The spinless Salpeter equation for two quarks of mass 0.25 GeV in a Cornell potential with a softened coupling

In the continuum in three dimensions (ħ = c = 1, r in GeV⁻¹), H = 2√(p² + 0.0625) + V(r), with V = −0.6(1 − e^(−4r))/r + 0.16r. Bound the lowest level E for ℓ = 0, 1 and 3. Gaps are relative to the kinetic energy, without the rest mass.

Bounds are rounded outwards (lower ones down, upper ones up). Gaps and other percentages come from the printed numbers.

Two local substitutes for the root give lower bounds. One is Herbst's inequality, which in the sector ℓ is |p| ≥ C/r with C = 2Γ(ℓ/2 + 1)²/Γ(ℓ/2 + ½)². It's applied after √(p² + 0.0625) ≥ s|p| + 0.25√(1 − s²) for any s in [0, 1]. The other uses that the square root is operator monotone: for any φ(r), 0.0625 + p² ≥ M = 0.0625 + φ′ + (2ℓ + 2)φ/r − φ², so H ≥ V + 2√M if M ≥ 0. From above, the root lies below each tangent (0.0625 + p² + μ²)/(2μ), which gives a Schrödinger operator, and Ritz's method can take it exactly in momentum space. All bounds are proved in interval arithmetic. Brackets show the gap to the best bound on the other side.

For ℓ = 0, where the kinetic energy is about 0.515 (uncertified):
- With C = 2/π and s = 0.84, V + 1.68C/r ≥ 0.5485, with its minimum at r ≈ 1.7, and the mass adds about 0.2713, so E ≥ 0.819 (75%).
- φ = 4/(10 + r) gives M = 0.0625 + 8/(r(10 + r)) − 20/(10 + r)² and E ≥ 1.030 (34%), tightest at r ≈ 2.3.
- φ = 16.8/(10 + r) − 7.391/(5 + r) gives M = 0.0625 − 14.782/(r(5 + r)) + 33.6/(r(10 + r)) − 47.235881/(5 + r)² + 248.3376/((10 + r)(5 + r)) − 299.04/(10 + r)² and E ≥ 1.147 (11%), tightest at r ≈ 0.60 and 2.8.
- The best φ solves a Klein–Gordon problem: a validated node count shows 0.0625 + p² ≥ max(1.17 − V, 0)²/4, so E ≥ 1.170 (6.4%).
- The nonrelativistic tangent μ = 0.25 adds 0.5 to the level of p²/0.25 + V, at most 0.9159, so E ≤ 1.416 (48%).
- The tangent μ = 0.5 adds 0.625 to the level of p²/0.5 + V, at most 0.6393, so E ≤ 1.265 (18%).
- The radial function e^(−0.51r) has ⟨V⟩ = 949036/5355085 ≈ 0.1772 and ⟨p²⟩ = 0.2601, so Jensen's inequality would put its kinetic term below 1.1360. Its momentum density, ∝ p²/(p² + 0.2601)⁴, gives about 1.0289, so E ≤ 1.207 (7.2%).
- Polynomials of 4, 6 and 8 terms times e^(−r) give E ≤ 1.20325, 1.20276 and 1.20275 (1.2 s).
So 1.170 ≤ E ≤ 1.20275, a gap of 6.4%. The last Ritz step gained under 0.1% of that.

For ℓ = 1, where the kinetic energy is about 0.622 (uncertified):
- With C = π/2 and s = 0.87, V + 1.74C/r ≥ 1.1684, with its minimum at r ≈ 3.7, and the mass adds about 0.2465, so E ≥ 1.414 (44%).
- φ = 11/(20 + r) gives M = 0.0625 + 44/(r(20 + r)) − 132/(20 + r)² and E ≥ 1.568 (19%), tightest at r ≈ 4.3.
- φ = 16/(20 + r) − 0.96r/(1 + r²) gives M = 0.0625 + 64/(r(20 + r)) − 4.8/(1 + r²) − 272/(20 + r)² + 30.72r/((20 + r)(1 + r²)) + 0.9984r²/(1 + r²)² and E ≥ 1.633 (8.6%), tightest at r ≈ 4.7.
- The best φ gives E ≥ 1.671 (2.5%).
- The nonrelativistic tangent μ = 0.25 adds 0.5 to the level of p²/0.25 + V, at most 1.4655, so E ≤ 1.966 (47%).
- The tangent μ = 0.56 adds about 0.6716 to the level of p²/0.56 + V, at most 1.0598, so E ≤ 1.732 (9.8%).
- The radial function r e^(−0.55r) has ⟨V⟩ ≈ 0.5626 and ⟨p²⟩ = 0.3025, so Jensen's inequality would put its kinetic term below 1.2084. Its momentum density, ∝ p⁴/(p² + 0.3025)⁶, gives about 1.1319, so E ≤ 1.695 (3.9%).
- Polynomials of 4, 6 and 8 terms times r e^(−0.8r) give E ≤ 1.68652, 1.68650 and 1.68650 (1.3 s).
So 1.671 ≤ E ≤ 1.68650, a gap of 2.5%. The last Ritz step gained under 0.1% of that.

For ℓ = 3, where the kinetic energy is about 0.863 (uncertified):
- With C = 9π/8 and s = 0.92, V + 1.84C/r ≥ 1.9437, with its minimum at r ≈ 6.1, and the mass adds about 0.1960, so E ≥ 2.139 (23%).
- φ = 16/(20 + r) gives M = 0.0625 + 128/(r(20 + r)) − 272/(20 + r)² and E ≥ 2.241 (11%), tightest at r ≈ 6.5.
- φ = 19.79/(20 + r) − 0.65r e^(−0.5r) gives M = 0.0625 + 158.32/(r(20 + r)) − 5.85e^(−0.5r) + 0.325r e^(−0.5r) − 411.4341/(20 + r)² + 25.727r e^(−0.5r)/(20 + r) − 0.4225r²e^(−r) and E ≥ 2.315 (2.5%), tightest at r ≈ 7.1.
- The best φ gives E ≥ 2.3297 (0.80%).
- The nonrelativistic tangent μ = 0.25 adds 0.5 to the level of p²/0.25 + V, at most 2.29716, so E ≤ 2.7972 (54%).
- The tangent μ = 0.68 adds about 0.77191 to the level of p²/0.68 + V, at most 1.60022, so E ≤ 2.3722 (4.9%).
- The radial function r³ e^(−0.67r) has ⟨V⟩ ≈ 0.97413 and ⟨p²⟩ = 0.4489, so Jensen's inequality would put its kinetic term below 1.43025. Its momentum density, ∝ p⁸/(p² + 0.4489)¹⁰, gives about 1.37165, so E ≤ 2.3458 (1.9%).
- Polynomials of 4, 6 and 8 terms times r³ e^(−r) give E ≤ 2.336598, 2.336587 and 2.336585 (1.4 s).
So 2.3297 ≤ E ≤ 2.336585, a gap of 0.80%. The last Ritz step gained under 0.1% of that.

The step from ℓ = 0 to ℓ = 1 is therefore between 0.468 and 0.517 GeV.